Ground state of a quantum graph with one independent loop and ten Dirichlet ends

The wires are AB, AL, BC, CD, DE, DF, EH, FG, GJ, HI, IK, KL, AO, BO, CO, EO, FO, GO, HO, IO, KO, LO of length 1. On each, the Hamiltonian is −d²/dx². At an end marked O, ψ = 0. At the vertices A to L, ψ is continuous and its outgoing slopes add up to zero. Bound the lowest level λ₁.

Bounds are rounded outwards (lower ones down, upper ones up), and the tabulated energies are rounded up. Gaps come from the printed bounds.

The total length is 22, and cutting GJ would isolate a part from O, so rearrangement onto an interval with one free end gives λ₁ ≥ π²/1936 ≥ 0.00509.

The torsion function w solves −w″ = 1. Its vertex values, named after the vertices, obey Σ(own − neighbour's)/ℓ = Σℓ/2, summed over a vertex's wires, of lengths ℓ:

6A − 2B − 2L = 3
−2A + 6B − 2C = 3
−2B + 6C − 2D = 3
−2C + 6D − 2E − 2F = 3
−2D + 6E − 2H = 3
−2D + 6F − 2G = 3
−2F + 6G − 2J = 3
−2E + 6H − 2I = 3
−2H + 6I − 2K = 3
−2G + 2J = 1
−2I + 6K − 2L = 3
−2A − 2K + 6L = 3

So (A, B, C, D, E, F, G, H, I, J, K, L) = (121, 127, 143, 185, 143, 152, 154, 127, 121, 193, 119, 119)/78.

wire | ℓ | w, with x from the first end | maximum | ∫w | ∫w²
AB | 1 | 121/78 + 15x/26 − x²/2 | 1.718 at x = 15/26 | 1.6731 | 2.8011
AL | 1 | 121/78 + 37x/78 − x²/2 | 1.664 at x = 37/78 | 1.6218 | 2.6317
BC | 1 | 127/78 + 55x/78 − x²/2 | 1.877 at x = 55/78 | 1.8141 | 3.2959
CD | 1 | 11/6 + 27x/26 − x²/2 | 2.372 at D | 2.1859 | 4.8037
DE | 1 | 185/78 − x/26 − x²/2 | 2.372 at D | 2.1859 | 4.8037
DF | 1 | 185/78 + x/13 − x²/2 | 2.375 at x = 1/13 | 2.2436 | 5.0500
EH | 1 | 11/6 + 23x/78 − x²/2 | 1.877 at x = 23/78 | 1.8141 | 3.2959
FG | 1 | 76/39 + 41x/78 − x²/2 | 2.087 at x = 41/78 | 2.0449 | 4.1829
GJ | 1 | 77/39 + x − x²/2 | 2.4744 at J | 30/13 | 5.3477
HI | 1 | 127/78 + 11x/26 − x²/2 | 1.718 at x = 11/26 | 1.6731 | 2.8011
IK | 1 | 121/78 + 37x/78 − x²/2 | 1.664 at x = 37/78 | 1.6218 | 2.6317
KL | 1 | 119/78 + x/2 − x²/2 | 1.651 at x = 1/2 | 1.6090 | 2.5902
AO | 1 | 121/78 − 41x/39 − x²/2 | 1.551 at A | 0.8590 | 0.9398
BO | 1 | 127/78 − 44x/39 − x²/2 | 1.628 at B | 35/39 | 1.0277
CO | 1 | 11/6 − 4x/3 − x²/2 | 11/6 at C | 1 | 1.2815
EO | 1 | 11/6 − 4x/3 − x²/2 | 11/6 at E | 1 | 1.2815
FO | 1 | 76/39 − 113x/78 − x²/2 | 76/39 at F | 1.0577 | 1.4366
GO | 1 | 77/39 − 115x/78 − x²/2 | 77/39 at G | 1.0705 | 1.4722
HO | 1 | 127/78 − 44x/39 − x²/2 | 1.628 at H | 35/39 | 1.0277
IO | 1 | 121/78 − 41x/39 − x²/2 | 1.551 at I | 0.8590 | 0.9398
KO | 1 | 119/78 − 40x/39 − x²/2 | 1.526 at K | 11/13 | 0.9113
LO | 1 | 119/78 − 40x/39 − x²/2 | 1.526 at L | 11/13 | 0.9113

For a positive function, the least value of −w″/w is a lower bound (Barta), so λ₁ ≥ 1/max w ≥ 0.4041. As a trial state, w gives λ₁ ≤ ∫w/∫w² ≈ 32.128/55.465, at most 0.5793.

Grounding one more vertex (ψ = 0 there) gives a lowest level of at most λ₂. The new torsion function peaks at 2.452 for A, 2.416 for B, 2.309 for C, 2 for D, 2.309 for E, 13/8 for F, 2.041 for G, 2.416 for H, 2.452 for I, 2.208 for J, 2.463 for K and 2.463 for L. With F grounded it has A = 3/2, B = 3/2, C = 3/2, D = 3/2, E = 3/2, G = 1, H = 3/2, I = 3/2, J = 3/2, K = 3/2, L = 3/2 and peaks on AB, on AL, on BC, on CD, on DE, on EH, on HI, on IK and on KL, so Barta gives λ₂ ≥ 0.615.

The energy of w is 32.128/55.465 ≈ 0.57925, and its variance is 22/55.465 − 0.57925² ≈ 0.0611. Temple's bound is 0.57925 − 0.0611/(0.615 − 0.57925), which leaves nothing. Each further step solves −v″ = w and replaces w by v. The table gives its energy and variance, and Temple's bound both with λ₂ ≥ 0.615 and with λ₂ ≥ 0.76, which an exact count of levels proves.

step | upper | variance | lower, with 0.615 | with 0.76 | smaller gap/upper | time so far
1 | 0.5793 | 0.0611 | no bound | 0.2411 | 58% | <1 ms
2 | 0.5597 | 0.003737 | 0.4921 | 0.5410 | 3.3% | 4 ms
3 | 0.55193 | 0.00176 | 0.5240 | 0.5434 | 1.5% | 7 ms
4 | 0.5481 | 0.00088 | 0.5349 | 0.5439 | 0.77% | 10 ms

With the bound on λ₂ at 1.39 times the last energy, this converges slowly. On a wire of length ℓ, a solution of energy k² is fixed by its end values, which allows an exact count. The number of levels below k² is Σ⌊kℓ/π⌋ plus the number of negative Gaussian pivots of the vertex matrix with diagonal Σ cot kℓ and off-diagonals −1/sin kℓ.

Here every kℓ is below π, so only the pivots count.

k | pivots, A to L | count
0.7376 | 3.30, 2.63, 2.46, 2.40, 2.38, 2.03, 2.21, 2.13, 2.26, 0.045, 1.95, 0.0069 | 0
0.7377 | 3.30, 2.63, 2.46, 2.40, 2.38, 2.02, 2.21, 2.13, 2.26, 0.044, 1.94, −0.018 | 1

The count alone gives 0.54405 ≤ λ₁ ≤ 0.54421.